The monomer–dimer gas on a three-dimensional net with coordination 5

The infinite net has sites A, B, C and D in each cell (r₁,r₂,r₃). The bonds are A–B, A–B(1,−1,0), A–C, A–C(0,0,−1), A–D(0,−1,−1), B–C(−1,0,0), B–D, B–D(0,0,−1), C–D, C–D(1,−1,0) and their translates, where a bare letter means cell 0. Dimers cover bonds, no two sharing a site, with activity z = 1/2. Bound the pressure p = lim (ln Z)/N per site.

Bounds are rounded outwards (lower ones down, upper ones up). Gaps and percentages come from the printed numbers.

By Heilmann–Lieb the matching polynomial's roots are real, with squares x ≤ 4(5 − 1) = 16. So p is the mean of g(x) = ½ ln(1 + (1/2)x), whose derivatives alternate in sign. By Godsil, ⟨xᵏ⟩ counts closed walks of length 2k on the tree of self-avoiding paths.

From any site, the paths of 1, 2, … steps number 5, 20, 80, 312, 1224, and the closed walks of 2, 4, … steps 5, 5² + 5×4 = 45, 5³ + 2×5×20 + 5×4² + 80 = 485, then 5717 and 71125.
With four rings of 4 bonds per cell, the mean first departs from that on the tree of all non-reversing paths at k = 4: 5725 − 8×4/4 = 5717.

For k = 0, 1, …, the moments mₖ = ⟨xᵏ⟩ begin 1, 5, 45, 485, 5717, 71125, 917445, 12145397. The means of (16 − x)xᵏ begin 11, 35, 235, 2043, 20347, 220555.

A Gauss, Radau or Lobatto rule replaces the spectrum by a few weighted nodes with the same moments up to order K, fixing none, one or both ends of x's range as nodes. The others are the roots of a polynomial that is orthogonal under the weight which vanishes at those ends. The rule integrates a Hermite interpolant of g, whose remainder has one sign, so rules with a node at 0 give lower bounds and the others upper bounds.
K = 1: Lobatto gives (11/16) g(0) + (5/16) g(16), so p ≥ 0.343.
   Gauss gives g(5), so p ≤ 0.627.
K = 2: Radau gives (4/9) g(0) + (5/9) g(9), so p ≥ 0.473.
   Radau gives (121/141) g(35/11) + (20/141) g(16) ≈ 0.4085 + 0.1558, so p ≤ 0.565.
K = 3: Lobatto gives (17/47) g(0) + (343/611) g(47/7) + (1/13) g(16) ≈ 0 + 0.4131 + 0.0845, so p ≥ 0.497.
   Gauss, from the roots of x² − 13x + 20, gives 0.6590 g((13 − √89)/2) + 0.3410 g((13 + √89)/2) ≈ 0.210 + 0.322, so p ≤ 0.532.
K = 4: Radau, from the roots of 10x² − 169x + 551, gives (156/551) g(0) + 0.4894 g(4.412) + 0.2275 g(12.49) ≈ 0 + 0.285 + 0.225, so p ≥ 0.510.
   Radau, from the roots of 170x² − 1781x + 2035, gives 0.5700 g(1.305) + 0.3843 g(9.171) + 0.04572 g(16) ≈ 0.143 + 0.331 + 0.050, so p ≤ 0.524.
K = 5: Lobatto, from the roots of 2035x² − 29005x + 75962, gives 0.2457 g(0) + 0.4489 g(3.458) + 0.27646 g(10.795) + 0.02896 g(16) ≈ 0 + 0.2253 + 0.2565 + 0.0318, so p ≥ 0.5136.
   Gauss, from the roots of 65x³ − 1355x² + 6916x − 5130, gives 0.4724 g(0.8905) + 0.36733 g(6.6722) + 0.16023 g(13.283) ≈ 0.08699 + 0.26943 + 0.16292, so p ≤ 0.5194.
K = 6: Radau, from the roots of 2565x³ − 63415x² + 440980x − 750386, gives 0.2067 g(0) + 0.3916 g(2.525) + 0.2834 g(8.395) + 0.11826 g(13.804) ≈ 0 + 0.1599 + 0.2335 + 0.1222, so p ≥ 0.5156.
   Radau, from the roots of 12443x³ − 225577x² + 969708x − 577294, gives 0.42178 g(0.70710) + 0.3535 g(5.507) + 0.20568 g(11.915) + 0.019019 g(16) ≈ 0.06384 + 0.23379 + 0.19949 + 0.02089, so p ≤ 0.5181.

Gaps are relative to the last row's midpoint, p ≈ 0.517, and some odd K are skipped.
K | p ≥ | p ≤ | gap/p
6 | 0.5156 | 0.5181 | 0.48%
7 | 0.5161 | 0.5173 | 0.23%
8 | 0.51652 | 0.51700 | 0.093%
10 | 0.516702 | 0.516796 | 0.018%
12 | 0.516737 | 0.516757 | 0.0039%
These rules and 12 exact moments took 0.9 s. The Mayer series begins 5/4 − 45/16 + 485/48 − 5717/128 ≈ −36.12, with growing terms. At K = 8, knowing only x ≤ 32 gives p ≤ 0.51713, and having no ceiling p ≤ 0.51724, which multiply the gap by 1.3 and 1.5.

The covered share of the sites is ρ = ⟨zx/(1 + zx)⟩. Its derivatives in x alternate too, and the rules without the top node are Padé approximants. These are the first few.
ρ ≤ 5z/(1 + 5z) ≤ 0.7143
ρ ≥ 5z/(1 + 9z) ≥ 0.4545
ρ ≤ (5z + 20z²)/(1 + 13z + 20z²) = 0.6000
ρ ≥ (50z + 395z²)/(10 + 169z + 551z²) ≥ 0.5328
ρ ≤ (325z + 3850z² + 5130z³)/(65 + 1355z + 6916z² + 5130z³) ≤ 0.5675
K = 12 gives 0.55625 ≤ ρ ≤ 0.55643. The Bethe approximation, which ignores rings, gives p ≈ 0.51647, and that lies 0.052% of p below the lower bound. As z → ∞, the upper rule for ½⟨ln x⟩ puts the entropy of close-packed dimers at most 0.4445 per site, where the Brègman–Kahn–Lovász bound ln(5!)/10 is 0.4788.